Solvable potentials from below for a quartic single well

(a) A particle on the line has H = −d²/dx² + V with V = 2x⁴ − 2x³ − 9x (ħ²/2m = 1). E₀ < E₁ < … are its levels. Bound the first levels from below, each by its own solvable potential, and enclose the spacing E₁ − E₀.
(b) As in (a), with V = 4x⁴ − 2x³ − 9x.

Bounds are rounded outwards (lower ones down, upper ones up). Percentages and bounds on E₁ − E₀ come from the rounded numbers as printed.

(a) By the min–max principle, V ≥ V₀ + C everywhere puts each level at least C above the matching level of V₀. The best V₀ can differ for each n.

Level n = 0. The harmonic potential V₀ = 4x² − 32x/3 has levels eₙ = 2(2n + 1) − 64/9. Since
  V − V₀ + 17/5 = 2x⁴ − 2x³ − 4x² + 5x/3 + 17/5 = 2(x² − x/2 − 7/6)² + (1/6)(x − 2)² + 1/90 ≥ 0
min–max gives E₀ ≥ −46/9 − 17/5 = −383/45.

Level n = 1. With the same comparison to V₀ = 4x² − 32x/3, min–max gives E₁ ≥ −10/9 − 17/5 = −203/45.

Level n = 2. The harmonic potential V₀ = 25x²/4 − 25x/2 has levels eₙ = (5/2)(2n + 1) − 25/4. Since
  V − V₀ + 35/6 = 2x⁴ − 2x³ − 25x²/4 + 7x/2 + 35/6 = 2(x² − x/2 − 17/10)² + (1/20)(x + 1)² + 1/300 ≥ 0
min–max gives E₂ ≥ 25/4 − 35/6 = 5/12.

Upper bounds. The eigenvalues of H on any two-dimensional subspace, its Ritz values, lie above E₀ and E₁ in turn. Take φ = e^(−3(x − 1)²/2) and the orthogonal χ = (x − 1)φ. Matrix elements are taken as (g, Hh) = ∫(g′h′ + Vgh). Averaging over the normalized φ², x is Gaussian with mean 1 and variance 1/6, so ⟨x⟩ = 1, ⟨x²⟩ = 7/6, ⟨x³⟩ = 3/2, ⟨x⁴⟩ = 25/12, ⟨x⁵⟩ = 37/12 and ⟨x⁶⟩ = 347/72. Then
  (φ, Hφ) = ⟨2x⁴ − 2x³ + 9x² − 27x + 9⟩ = 25/6 − 3 + 21/2 − 27 + 9 = −19/3
  (φ, Hχ) = ⟨2x⁵ − 4x⁴ + 11x³ − 36x² + 33x − 6⟩ = 37/6 − 25/3 + 33/2 − 42 + 33 − 6 = −2/3
  (χ, Hχ) = ⟨2x⁶ − 6x⁵ + 15x⁴ − 47x³ + 66x² − 33x + 4⟩ = 347/36 − 37/2 + 125/4 − 141/2 + 77 − 33 + 4 = −1/9
  ‖χ‖² = ⟨x² − 2x + 1⟩ = 7/6 − 2 + 1 = 1/6
The Ritz values solve (E + 19/3)(E + 2/3) = 8/3, so E₀ ≤ −7/2 − √((17/6)² + 8/3) = −7/2 − √385/6 < −6.7 and E₁ ≤ −7/2 + √((17/6)² + 8/3) = √385/6 − 7/2 < −0.2.

So −8.6 ≤ E₀ ≤ −6.7 and −4.6 ≤ E₁ ≤ −0.2, which gives 2.1 ≤ E₁ − E₀ ≤ 8.4. Numerically (not certified) the levels are −6.85, −0.47 and 5.07, so the lower bounds −8.6, −4.6 and 0.4 miss by 27%, 65% and 73% of the first spacing.

(b) Level n = 0. The harmonic potential V₀ = 25x²/4 − 125x/12 has levels eₙ = (5/2)(2n + 1) − 625/144. Since
  V − V₀ + 23/8 = 4x⁴ − 2x³ − 25x²/4 + 17x/12 + 23/8 = 4(x² − x/4 − 5/6)² + (1/6)(x − 3/4)² + 1/288 ≥ 0
min–max gives E₀ ≥ −265/144 − 23/8 = −679/144.

Level n = 1. With the same comparison to V₀ = 25x²/4 − 125x/12, min–max gives E₁ ≥ 455/144 − 23/8 = 41/144.

Level n = 2. The harmonic potential V₀ = 289x²/36 − 289x/27 has levels eₙ = (17/6)(2n + 1) − 289/81. Since
  V − V₀ + 29/6 = 4x⁴ − 2x³ − 289x²/36 + 46x/27 + 29/6 = 4(x² − x/4 − 13/12)² + (7/18)(x − 25/42)² + 5/4536 ≥ 0
min–max gives E₂ ≥ 1717/162 − 29/6 = 467/81.

Upper bounds. Take φ = e^(−5(x − 2/3)²/3) and the orthogonal χ = (x − 2/3)φ. Averaging over the normalized φ², x is Gaussian with mean 2/3 and variance 3/20, so ⟨x⟩ = 2/3, ⟨x²⟩ = 107/180, ⟨x³⟩ = 161/270, ⟨x⁴⟩ = 21547/32400, ⟨x⁵⟩ = 7787/9720 and ⟨x⁶⟩ = 1204729/1166400. Then
  (φ, Hφ) = ⟨4x⁴ − 2x³ + 100x²/9 − 643x/27 + 400/81⟩ = 21547/8100 − 161/135 + 535/81 − 1286/81 + 400/81 = −23213/8100
  (φ, Hχ) = ⟨4x⁵ − 14x⁴/3 + 112x³/9 − 281x²/9 + 472x/27 − 260/243⟩ = 7787/2430 − 150829/48600 + 9016/1215 − 30067/1620 + 944/81 − 260/243 = −817/1800
  (χ, Hχ) = ⟨4x⁶ − 22x⁵/3 + 140x⁴/9 − 1067x³/27 + 944x²/27 − 2012x/243 + 169/729⟩ = 1204729/291600 − 85657/14580 + 150829/14580 − 171787/7290 + 25252/1215 − 4024/729 + 169/729 = 5747/10800
  ‖χ‖² = ⟨x² − 4x/3 + 4/9⟩ = 107/180 − 8/9 + 4/9 = 3/20
The Ritz values solve (E + 23213/8100)(E − 5747/1620) = 667489/486000, so E₀ ≤ 2761/8100 − √((481/150)² + 667489/486000) < −3.0 and E₁ ≤ 2761/8100 + √((481/150)² + 667489/486000) < 3.8.

So −4.8 ≤ E₀ ≤ −3.0 and 0.2 ≤ E₁ ≤ 3.8, which gives 3.2 ≤ E₁ − E₀ ≤ 8.6. Numerically (not certified) the levels are −3.17, 3.50 and 9.70, so the lower bounds −4.8, 0.2 and 5.7 miss by 24%, 49% and 60% of the first spacing.